Degenerate orbitals and ferromagnetism on a graph of six sites and eleven bonds

N electrons have the one-particle Hamiltonian T for each spin, and a repulsion U > 0 on every site. Find the lowest eigenvalue E₀ and all ground states for
  (a) T = (c₁†c₂ + 2c₁†c₃ + 2c₁†c₄ + c₁†c₅ + c₂†c₃ + c₂†c₄ + c₂†c₆ + 2c₃†c₄ + c₃†c₅ + c₄†c₅ + c₄†c₆ + h.c.) + c₄†c₄ − c₅†c₅; N = 2
  (b) T = (c₁†c₂ + 3c₁†c₃ + 4c₁†c₄ − 2c₁†c₅ + c₂†c₃ + 2c₂†c₄ + c₂†c₆ + 3c₃†c₄ − c₃†c₅ − c₄†c₅ + 2c₄†c₆ + h.c.) + 3c₁†c₁ + 7c₄†c₄ − c₅†c₅; N = 2
  (c) T = (2c₁†c₂ + 5c₁†c₃ + 3c₁†c₄ + 4c₁†c₅ + 2c₂†c₃ + 2c₂†c₄ + c₂†c₆ + 3c₃†c₄ + 4c₃†c₅ + 2c₄†c₅ − c₄†c₆ + h.c.) − 2c₄†c₄ − c₅†c₅ − 3c₆†c₆; N = 2
  (d) T = (2c₁†c₂ + 4c₁†c₃ + 3c₁†c₄ + 2c₁†c₅ + 4c₂†c₃ + 2c₂†c₄ + 2c₂†c₆ + 6c₃†c₄ + 4c₃†c₅ + 4c₄†c₅ + c₄†c₆ + h.c.) + 6c₂†c₂ + 6c₃†c₃ + 4c₄†c₄ + 2c₅†c₅; N = 2

(a) With b = c₁ + c₂ + c₃ + c₄, c₁ + c₃ + c₄ + c₅, c₂ + c₆, c₄ + c₆, Σ b†b has T's hoppings and the diagonal (2, 2, 2, 3, 1, 2). So T = Σ b†b − 2Σ c†c, and as the squares and the repulsion are nonnegative, E₀ ≥ −2N = −4. Equality requires that no site is doubly occupied, and that all electrons are in orbitals that every b annihilates. These are spanned by
  φ₁ = (−1, 0, 1, 0, 0, 0)
  φ₂ = (2, −1, 0, −1, −1, 1)
Filling each with spin up reaches the bound. Sites 3 and 6 belong to one orbital each, so in a ground state each orbital has just one electron. Where two orbitals overlap, avoiding double occupancy then makes their spins symmetric (Mielke and Tasaki). Overlaps link φ₁ and φ₂ at site 1, so the ground states are one multiplet of spin 1, at E₀ = −4.

(b) With b = c₁ + c₂ + c₃ + 2c₄, 2c₁ + c₃ + c₄ − c₅, c₂ + c₆, 2c₄ + c₆, Σ b†b has T's hoppings and the diagonal (5, 2, 2, 9, 1, 2). So T = Σ b†b − 2Σ c†c, and E₀ ≥ −2N = −4. The null orbitals are
  φ₁ = (1, 0, −1, 0, 1, 0)
  φ₂ = (−3, −2, 7, −1, 0, 2)
Sites 5 and 6 belong to one orbital each. Some of the overlaps link φ₁ and φ₂ at site 1, so the ground states are one multiplet of spin 1, at E₀ = −4.

(c) With b = c₁ + 2c₂ + c₃ + c₄, 2c₁ + 2c₃ + c₄ + 2c₅, c₂ + c₆, c₄ − c₆, Σ b†b has T's hoppings and the diagonal (5, 5, 5, 3, 4, 2). So T = Σ b†b − 5Σ c†c, and E₀ ≥ −5N = −10. The null orbitals are
  φ₁ = (−1, 0, 1, 0, 0, 0)
  φ₂ = (2, −2, 0, 2, −3, 2)
Sites 3 and 6 belong to one orbital each. Overlaps link φ₁ and φ₂ at site 1, so the ground states are one multiplet of spin 1, at E₀ = −10.

(d) With b = c₁ + 2c₂ + 2c₃ + c₄, c₁ + 2c₃ + 2c₄ + 2c₅, 2c₂ + c₆, c₄ + c₆, Σ b†b has T's hoppings and the diagonal (2, 8, 8, 6, 4, 2). So T = Σ b†b − 2Σ c†c, and E₀ ≥ −2N = −4. The null orbitals are
  φ₁ = (−2, 0, 1, 0, 0, 0)
  φ₂ = (4, −1, 0, −2, 0, 2)
Sites 3 and 6 belong to one orbital each. Overlaps link φ₁ and φ₂ at site 1, so the ground states are one multiplet of spin 1, at E₀ = −4.